Frustrating spins 1/2 and 1 on a tube of 3 stacked triangles

Sites 1, 2, 3, 7, 8, 9 have spin s = 1; sites 4, 5, 6 have spin s = 1/2. H = Σ J Sᵢ·Sⱼ over 15 bonds:
J = 1 on 1–4, 2–5, 3–6, 4–7, 5–8, 6–9
J = −1 on 4–5, 4–6, 5–6
J = x on 1–2, 1–3, 2–3, 7–8, 7–9, 8–9
As x rises from 0, bound the first point x* at which the ground state's total spin changes.

Bounds are rounded outwards (lower ones down, upper ones up), and the intercepts and slopes of the states' lines are rounded up. Percentages come from the printed bounds.

Write H = A + xB. For x ≤ 0, Lieb–Mattis applies to the sublattices {1,2,3,7,8,9} and {4,5,6}, of spins 6×1 = 6 and 3×1/2 = 3/2, so S = 9/2. Let E be the lowest energy with S = 9/2, and F that of the other 7 sectors. Certified diagonalization (<0.1 s) gives, at x = 0:
S | multiplets | energy ≥ | slope ⟨B⟩ ≤
1/2 | 178 | −4.405 | −3.626
3/2 | 272 | −4.482 | −2.371
5/2 | 258 | −4.597 | −0.407
7/2 | 177 | −4.741 | 2.221
9/2 | 90 | −4.902 | 5.436
11/2 | 33 | −2.639 | 5.818
13/2 | 8 | −0.251 | 6.001
15/2 | 1 | 2.249 | 6.001

Split B into solvable pieces, with S(…) summing spins:
  0.5 S(1,2,3)² ≥ 0; likewise S(7,8,9)²
Subtract the squares' s(s+1) terms, 3×2 = 6. So B ≥ −6. By Weyl, F ≥ −4.741 − 6x while E's state at x = 0 gives E ≤ −4.901 + 5.436x, so x* ≥ 0.16/11.436 ≥ 0.0139.

E and F are concave, so they lie above their chords and below their states' lines ⟨A⟩ + x⟨B⟩. The spin holds while one of E's lines is under F's chords, and has changed once one of F's lines is under E's chords. A coarse scan first finds the spin changed at x = 0.5, so start there.
x = 0.5: E ≥ −2.489 with line −4.236 + 3.496x, and F ≥ −6.433 (S = 1/2) with line −4.261 − 4.342x.
  −4.901 + 5.436x minus F's chord is −0.16 at 0 and 4.25 at 0.5, so x* ≥ 0.5×0.16/4.41 ≥ 0.018.
  S = 7/2's line from x = 0, −4.74 + 2.221x, minus E's chord is 0.162 at 0 and −1.1405 at 0.5, so x* ≤ 0.5×0.162/1.3025 ≤ 0.063.
x = 0.05: E ≥ −4.632 with line −4.9 + 5.377x, and F ≥ −4.632 (S = 7/2) with line −4.738 + 2.145x.
  −4.9 + 5.377x minus F's chord is −0.159 at 0 and 0.00085 at 0.05, so x* ≥ 0.05×0.159/0.15985 ≥ 0.04973.
  −4.738 + 2.145x minus E's chord is 0.00125 at 0.05 and −1.1765 at 0.5, so x* ≤ 0.05 + 0.45×0.00125/1.17775 ≤ 0.05048.
x = 0.0499: E ≥ −4.6322 with line −4.9004 + 5.3767x, and F ≥ −4.6315 (S = 7/2) with line −4.7384 + 2.1445x.
  [0, 0.0499] is safe: at worst, at 0.0499, −4.6321 < −4.6315.
  −4.9004 + 5.3767x minus F's chord is −0.00060267 at 0.0499 and 0.000435 at 0.05, so x* ≥ 0.0499 + 0.0001×0.00060267/0.00103767 ≥ 0.04995.
  −4.7384 + 2.1445x minus E's chord is 0.000825 at 0.05 and −1.17715 at 0.5, so x* ≤ 0.05 + 0.45×0.000825/1.177975 ≤ 0.05032.

So 0.04995 ≤ x* ≤ 0.05032. The width is 0.74% of the lower end, and Weyl's bound reached 28% of that end. To first order in x, S = 7/2 would cross at (−4.741 + 4.902)/(5.436 − 2.221) ≈ 0.0501. Classical spins start to cant near 0.0714. Further diagonalization finds a ground state with S = 7/2 at x = 0.0505; S = 1/2 at x = 0.5, 1, 1.5 and 2; S = 3/2 at x = 3, 5 and 10.